Bounds along a uniform stretch of HeH₃³⁺ (centred triangle)

Two electrons move in the continuum around fixed nuclei: H(1), H(2) and H(3) form an equilateral triangle, at a distance R from He at its centre. In atomic units Ĥ = h₁ + h₂ + 1/r₁₂ + 7.7320…/R, with h = −∇²/2 − 2/r_He − 1/r_H(1) − 1/r_H(2) − 1/r_H(3), and the last term of Ĥ is the Coulomb energy among the centres. A third electron is also added, with its own h and repulsions. The point group is D3h, with He at (0, 0, 0)R, H(1) at (1.00, 0, 0)R, H(2) at (−0.50, 0.87, 0)R and H(3) at (−0.50, −0.87, 0)R. Enclose the lowest singlet, triplet, doublet and quartet at R = 1, 1.5 and 3, and the two-electron levels between those sizes.

Bounds are rounded outwards (lower ones down, upper ones up), with a²L rounded down and the tangents' coefficients up. Gaps come from the printed numbers.

Certified lower bounds on the lowest few levels of h are:

R | 1a₁′ | 1e′ | 2a₁′ | 1a₂″
1 | −4.922 | −2.736 | −2.074 | −2.239
1.5 | −4.003 | −2.352 | −1.988 | −1.914
3 | −3.0019 | −1.6273 | −1.5868 | −1.3784

The electrons' repulsion is positive, so filling those levels gives a lower bound, called bare. Bazley's bound restores part of the repulsion, by the Cauchy–Schwarz inequality 1/r₁₂ ≥ (Q r₁₂ Q)⁻¹ on a set Q of orbital pairs. Correlated Gaussians give the upper bound. If that lies below Bazley's bound ρ on the next level of the same symmetry (or a later one, if several are treated together), their residual, weighted by the inverse kinetic energy, gives a third lower bound (Temple and Lehmann). The lowest singlet has no node and so is totally symmetric, while for other spins the lower bounds are taken over every symmetry and Gaussians are tried in the likeliest. The leading configurations' weights are uncertified. These first tables omit the Coulomb energy among the centres, and give in brackets the gap to the upper bound as a share of the trial function's mean electron repulsion W.

R | lowest singlet found | W | bare | Bazley | ρ | best enclosure
1 | ¹A₁′ (1a₁′)² 97% | 1.149 | −9.844 | −8.652 (5.8%) | −6.302 | [−8.58562702, −8.58561708] (0.00087%)
1.5 | ¹A₁′ (1a₁′)² 95%, 1a₁′ 2a₁′ 4% | 1.000 | −8.006 | −6.937 (6.0%) | −5.316 | [−6.8774893, −6.8774740] (0.0015%)
3 | ¹A₁′ (1a₁′)² 91%, 1a₁′ 2a₁′ 5% | 0.936 | −6.0038 | −4.9845 (8.0%) | −4.175 | [−4.9098894, −4.9098783] (0.0012%)

R | lowest triplet found | W | bare | Bazley | ρ | best enclosure
1 | ³E′ 1a₁′ 1e′ 98% | 0.679 | −7.658 | −6.959 (1.6%) | −5.889 | [−6.948176, −6.948041] (0.020%)
1.5 | ³E′ 1a₁′ 1e′ 98% | 0.566 | −6.355 | −5.771 (1.8%) | −4.952 | [−5.760769, −5.760589] (0.032%)
3 | ³E′ 1a₁′ 1e′ 95%, 1a₁′ 2e′ 3% | 0.365 | −4.6292 | −4.2402 (1.7%) | −3.82 | [−4.234276, −4.234123] (0.042%)

R | lowest doublet found | W | bare | Bazley | ρ | best enclosure
1 | ²E′ | 2.409 | −12.580 | −9.979 (3.7%) | −9.242 | [−9.9543, −9.8895] (2.7%)
1.5 | ²E′ | 2.021 | −10.358 | −8.134 (3.6%) | −7.517 | [−8.0799, −8.0609] (0.94%)
3 | ²E′ | 1.567 | −7.6311 | −5.879 (5.0%) | −5.561 | [−5.853, −5.8005] (3.4%)

R | lowest quartet found | W | bare | Bazley | ρ | best enclosure
1 | ⁴A₂′ | 1.823 | −10.394 | −8.459 (1.4%) | −7.563 | [−8.4471, −8.4327] (0.79%)
1.5 | ⁴A₂′ | 1.493 | −8.707 | −7.117 (1.3%) | −6.376 | [−7.10023, −7.09736] (0.19%)
3 | ⁴A₂′ | 0.918 | −6.2565 | −5.254 (1.3%) | −4.817 | [−5.248, −5.24232] (0.62%)

R | triplet − singlet with Bazley's bounds | with the best
1 | [1.62661708, 1.703959] | [1.63744108, 1.63758602]
1.5 | [1.1064740, 1.176411] | [1.1167050, 1.1169003]
3 | [0.6696783, 0.750377] | [0.6756023, 0.6757664]

Scaling lengths by R turns R²Ĥ into a kinetic energy plus R times a fixed potential, so for the total energy R²E is concave. At each size a, adding the centres' unrounded energy gives totals L ≤ E ≤ U. Chords of a²L bound R²E from below, and the trial function, of kinetic energy T, gives the tangent a²T + a(U − T)R from above. U is raised by 0.0001, which covers the rounding of T for R ≥ a/2.

a | singlet [L, U] | T | a²L | tangent | halfway to the next size
1 | [−0.8536, −0.8534] | 3.8983 | −0.8536 | 3.8983 − 4.7517R | E(1.25) ∈ [−1.52, −1.30]
1.5 | [−1.7228, −1.7226] | 3.1653 | −3.8763 | 7.1220 − 7.3318R | E(2.25) ∈ [−2.46, −1.85]
3 | [−2.3326, −2.3324] | 2.8846 | −20.9934 | 25.9614 − 15.6510R | —

a | triplet [L, U] | T | a²L | tangent | halfway to the next size
1 | [0.7838, 0.7842] | 3.8452 | 0.7838 | 3.8452 − 3.0610R | E(1.25) ∈ [−0.19, 0.01]
1.5 | [−0.6061, −0.6057] | 3.0506 | −1.3638 | 6.8639 − 5.4844R | E(2.25) ∈ [−1.61, −1.08]
3 | [−1.6570, −1.6566] | 2.5487 | −14.9130 | 22.9383 − 12.6159R | —